The fourth heavy-hole miniband of a Ge/SiGe superlattice with ten layers in 30.1 nm

At zero in-plane momentum, a heavy hole's envelope u(z) has H = −(d/dz) p (d/dz) + V, with p = (38.1/m) meV nm² for a relative mass m. These model layers repeat without end:

layer | material | d (nm) | V (meV) | m
1 | Si0.3Ge0.7 | 1.2 | 210 | 0.22
2 | Ge | 4 | 0 | 0.2
3 | Si0.3Ge0.7 | 1 | 210 | 0.22
4 | Ge | 5 | 0 | 0.2
5 | Si0.3Ge0.7 | 1.5 | 210 | 0.22
6 | Ge | 5 | 0 | 0.2
7 | Si0.3Ge0.7 | 1.2 | 210 | 0.22
8 | Ge | 5 | 0 | 0.2
9 | Si0.3Ge0.7 | 1.2 | 210 | 0.22
10 | Ge | 5 | 0 | 0.2

Enclose miniband 4 for all Bloch vectors, in meV.

All bounds are rounded outwards (lower ones down, upper ones up). Widths, gaps and percentages come from the printed bounds.

A free (Neumann) cut lets u jump, so it can only lower the levels. A hard (Dirichlet) one forces u = 0, and can only raise them. Neither leaves any dependence on the Bloch vector. Cutting all ten interfaces leaves boxes with levels V + p(jπ/d)², from j = 0 if free and j = 1 if hard. Here p ≈ 173.2, 190.5, 173.2, 190.5, 173.2, 190.5, 173.2, 190.5, 173.2, 190.5 and pπ²/d² ≈ 1187, 118, 1709, 75.2, 760, 75.2, 1187, 75.2, 1187, 75.2. Rounded outwards, the free levels start 0, 0, 0, 0, 0 and the hard ones 76, 76, 76, 76, 118.

Cutting through the middles of layers 1, 3, 5, 7 and 9 leaves five wells.

between layers | lowest free levels ≥ | lowest hard levels ≤
1 and 3 | 33.2 | 73.0
3 and 5 | 26.9, 113.7 | 49.3, 197.1
5 and 7 | 28.2, 115.6 | 48.1, 192.2
7 and 9 | 26.8, 113.1 | 49.7, 198.6
9 and 1 | 26.8, 113.1 | 49.7, 198.6

Sorted, these put miniband 4 in [28.2, 49.7] and miniband 5 above 33.2, which doesn't separate them.

Each level is certified by a count. A layer's solution with end values u and w gives ⟨H − E⟩ = a(u² + w²) − 2buw, where q = √(|E − V|/p), a = pq cot qd and b = pq/sin qd (hyperbolic if E < V). Adding these forms gives an exact Schur complement, a cyclic matrix in which neighbouring interfaces couple by −b (the last by +b if u is antiperiodic). So the levels below E number Σ ⌊qd/π⌋, over layers with E > V, plus that matrix's negative pivots (Wittrick–Williams).

By Floquet theory the bottom of miniband 4 is the fourth antiperiodic level. At E = 43.1, with p and q unrounded in the later columns:

layer | E − V | q | qd | a | b
1 | −166.9 | 0.9817 | 1.178 | 205.62 | 115.65
2 | 43.1 | 0.4757 | 1.903 | −31.22 | 95.84
3 | −166.9 | 0.9817 | 0.982 | 225.54 | 148.20
4 | 43.1 | 0.4757 | 2.378 | −94.70 | 131.07
5 | −166.9 | 0.9817 | 1.473 | 188.89 | 82.31
6 | 43.1 | 0.4757 | 2.378 | −94.70 | 131.07
7 | −166.9 | 0.9817 | 1.178 | 205.62 | 115.65
8 | 43.1 | 0.4757 | 2.378 | −94.70 | 131.07
9 | −166.9 | 0.9817 | 1.178 | 205.62 | 115.65
10 | 43.1 | 0.4757 | 2.378 | −94.70 | 131.07

From the interface before layer 1, the diagonal is 110.92, 174.40, 194.32, 130.84, 94.19, 94.19, 110.92, 110.92, 110.92, 110.92 and the corner entry 131.07. These rounded entries have pivots 111, 53.8, 23.6, −798, 116, 35.6, −371, 147, −6.0, 200, of the same signs as the exact ones, so the count is 0 + 3 = 3 and the bottom is above 43.1.

The top of miniband 4 is the fourth periodic level. At E = 45.9:

layer | E − V | q | qd | a | b
1 | −164.1 | 0.9734 | 1.168 | 204.67 | 116.06
2 | 45.9 | 0.4909 | 1.963 | −38.73 | 101.21
3 | −164.1 | 0.9734 | 0.973 | 224.71 | 148.58
4 | 45.9 | 0.4909 | 2.454 | −113.93 | 147.39
5 | −164.1 | 0.9734 | 1.460 | 187.79 | 82.75
6 | 45.9 | 0.4909 | 2.454 | −113.93 | 147.39
7 | −164.1 | 0.9734 | 1.168 | 204.67 | 116.06
8 | 45.9 | 0.4909 | 2.454 | −113.93 | 147.39
9 | −164.1 | 0.9734 | 1.168 | 204.67 | 116.06
10 | 45.9 | 0.4909 | 2.454 | −113.93 | 147.39

From the interface before layer 1, the diagonal is 90.74, 165.94, 185.98, 110.78, 73.86, 73.86, 90.74, 90.74, 90.74, 90.74 and the corner entry −147.39. These rounded entries have pivots 90.7, 17.5, −400, 166, −57.0, 194, −21.2, 726, 60.8, −138, of the same signs as the exact ones, so the count is 0 + 4 = 4 and the top is below 45.9.

Bisecting on the same count gives the levels for each choice of cut:

cut at | bottom ≥ | top ≤ | excess over the last row's width | time
every interface | 0 | 76 | 2746% | –
every barrier | 28.2 | 49.7 | 705% | 0.8 s
middle of layer 1 only | 43.06 | 48.08 | 88% | 0.2 s on average
middle of layer 2 only | 42.99 | 45.84 | 6.7% | –
middle of layer 3 only | 41.41 | 47.64 | 133% | –
middle of layer 4 only | 39.5 | 51.7 | 357% | –
middle of layer 5 only | 42.57 | 46.61 | 51% | –
middle of layer 6 only | 40.4 | 55.8 | 477% | –
middle of layer 7 only | 39.11 | 45.89 | 154% | –
middle of layer 8 only | 42.5 | 55.7 | 394% | –
middle of layer 9 only | 40.98 | 47.00 | 125% | –
middle of layer 10 only | 38.7 | 53.0 | 436% | –
no cut | 43.15 | 45.82 | – | 0.2 s

The free cut in layer 7 loses about 4.0 at the bottom. Adding γu² just after it and subtracting γu² just before it changes nothing in the uncut crystal, but makes the bound 42.97 at γ = 650, 43.15 at γ = 1300 and 43.08 at γ = 2600 meV nm. These γ are chosen from the uncut crystal's edge state, as about half, once and twice its p(du/dz)/u ≈ 1295 there.

With no cut, the bottom is also at most 43.16 and the top at least 45.81, so the width lies in [2.65, 2.67]. Miniband 3 ends in [38.73, 38.74], so the gap below lies in [4.41, 4.43]. Miniband 5 starts in [55.85, 55.86], so the gap above lies in [10.03, 10.05].